Glauber dynamics of a lattice gas on the martini lattice

Every site of the martini lattice, a honeycomb with every second site replaced by a triangle (each triangle site has 2 triangle bonds and 1 linking bond; each lone site has 3 linking bonds) has a particle (●) or none (○). A configuration's weight has a factor 1/2 per triangle bond with both ends occupied, 0 per linking bond with both ends occupied, 2/3 per particle on triangle sites and 1/4 per particle on lone sites. At rate 1 each site is redrawn given the rest. Bound the generator's least nonzero decay rate Δ, for all large periodic systems whose sides are multiples of 6 cells.

All bounds and ranges are rounded outwards (lower limits down, upper ones up). The percentage width comes from the printed bounds.

Dobrushin's bound. A one-site difference between two coupled copies heals at rate 1. It spreads to a neighbour no faster than its influence, the total variation by which it changes that neighbour's law. So Δ ≥ 1 − Σ influence. Throughout, outside neighbours are treated as independent, even if shared or adjacent, which only adds cases. A site's law, as one neighbour (the partner) changes, with one row for each value of its odds:
other neighbours | odds ●:○ without the partner | P(●) if the partner is ●, ○ | influence
triangle site, triangle bond:
triangle ●, linking ● | 0:1 | 0, 0 | 0
triangle ●, linking ○ | 1:3 | 1/7, 1/4 | 3/28
triangle ○, linking ○ | 2:3 | 1/4, 2/5 | 3/20
triangle site, linking bond:
triangle ●● | 1:6 | 0, 1/7 | 1/7
triangle ●○ | 1:3 | 0, 1/4 | 1/4
triangle ○○ | 2:3 | 0, 2/5 | 2/5
lone site, linking bond:
linking ●● | 0:1 | 0, 0 | 0
linking ○○ | 1:4 | 0, 1/5 | 1/5
Here weighting triangle and lone sites 5:9 multiplies each term by the neighbour's weight over the site's, and 1 − max(2·0.15 + (9/5)·1/5, (5/3)·2/5) gives Δ ≥ 1/3.

Pairs. Minus the generator is a sum H of projectors hₓ = 1 − (conditional average over site x), which commute unless adjacent, so H² ≥ H + Σ{h,h′} over bonds. Also {h,h′} ≥ −c(th + h′/t) for any t > 0, with c the two sites' maximal correlation given the rest. The largest distinct values:
bond | their odds without each other | joint weights | c²
triangle | 1:3, 1:3 | [[1,6], [6,18]] | 18²/(7·24·7·24) = 9/784
triangle | 1:3, 2:3 | [[1,3], [6,9]] | 9²/(4·15·7·12) = 9/560
triangle | 2:3, 2:3 | [[2,6], [6,9]] | 18²/(8·15·8·15) = 9/400
linking | 1:6, 1:4 | [[0,2], [3,12]] | 6²/(2·15·3·14) = 1/35
linking | 1:3, 1:4 | [[0,4], [3,12]] | 12²/(4·15·3·16) = 1/20
linking | 2:3, 1:4 | [[0,8], [3,12]] | 24²/(8·15·3·20) = 2/25
So c ≤ 0.15 on triangle bonds and 0.2829 on linking bonds. Then weighting triangle and lone sites 3:4 multiplies each term by the neighbour's weight over the site's, and 1 − max(2·0.15 + (4/3)·0.2829, (9/4)·0.2829) gives Δ ≥ 0.3228.

The coefficient of h may depend on the other sites, which h leaves alone. An exact check shows {h,h′} + ah + a′h′ ≥ 0 with these a, listed by the site's odds without its partner, for partner ●, ○ (a dash where h vanishes):
triangle site, triangle bond: 1:3 → 0.23, 0.09; 2:3 → 0.27, 0.11
triangle site, linking bond: 1:6 → –, 0.15; 1:3 → –, 0.25; 2:3 → –, 0.4
lone site, linking bond: 1:4 → –, 0.21
Over its bonds, a site's a add up to 2·0.23 + 0.15 = 0.61 amid triangle ●●, linking ○ (triangle); 0.09 + 0.27 + 0.25 = 0.61 amid triangle ●○, linking ○ (triangle); 2·0.11 + 0.4 = 0.62 amid triangle ○○, linking ○ (triangle); 3·0.21 = 0.63 amid linking ○○○ (lone). The largest possible sum is 0.63, so Δ ≥ 0.37.

Clusters. A semidefinite program shares the products in H² among the bonds and the connected sets of k sites, so that each set's Σb{h,h′} + Σah is ≥ 0 for every boundary. Then Δ ≥ 1 − Σa, summed over the sets that contain a site.
k | shapes | boundary cases | Δ ≥ (each a constant) | Δ ≥ (each a depends on the neighbours) | unknowns in the latter | seconds
2 | 2 | 11 | 0.337 | 0.398 | 8 | 0.03
3 | 3 | 38 | 0.521 | 0.537 | 30 | 0.07
4 | 4 | 73 | 0.581 | 0.592 | 53 | 0.2
5 | 5 | 161 | 0.585 | 0.595 | 97 | 1
Without the positive products of non-neighbours, k = 5 gives 0.482.

Upper bound. Δ ≤ ⟨H²⟩/⟨H⟩ for any test function. Take Σεₓuₓ, with u = 1, 0 on ●, ○ and ε having phases in multiples of π/3 whose differences have mean cosine −1/2 on triangle bonds and −1 on linking bonds (averaging over the pattern's symmetric images gives every such bond that mean), of size 1:3 on triangle and lone sites. With dₓ = hₓuₓ, the ratio is 1 + 2Σ_bonds Re(ε*ε′)⟨dd′⟩/Σ_sites |ε|²⟨d²⟩. Each average lies between its extremes over all boundary conditions of a surrounding patch:
patch | ⟨d²⟩ triangle | ⟨d²⟩ lone | ⟨dd′⟩ triangle | ⟨dd′⟩ linking | Δ ≤
6 sites (0.02 s) | 0.179 to 0.225 | 0.0409 to 0.09 | 0.0213 to 0.0333 | 0.014 to 0.0318 | 0.788
10 sites (0.03 s) | 0.184 to 0.199 | 0.0409 to 0.0608 | 0.0226 to 0.0261 | 0.014 to 0.0227 | 0.721
14 sites (0.05 s) | 0.191 to 0.199 | 0.0516 to 0.0608 | 0.0235 to 0.0261 | 0.014 to 0.0186 | 0.719
20 sites (1 s) | 0.192 to 0.198 | 0.0582 to 0.0606 | 0.0247 to 0.026 | 0.0177 to 0.0185 | 0.656
Per cell, the last is 1 + (−3·0.0247 − 18·0.0177)/(3·0.198 + 9·0.0606). So 0.595 ≤ Δ ≤ 0.656, a width of 9.3% of the upper bound.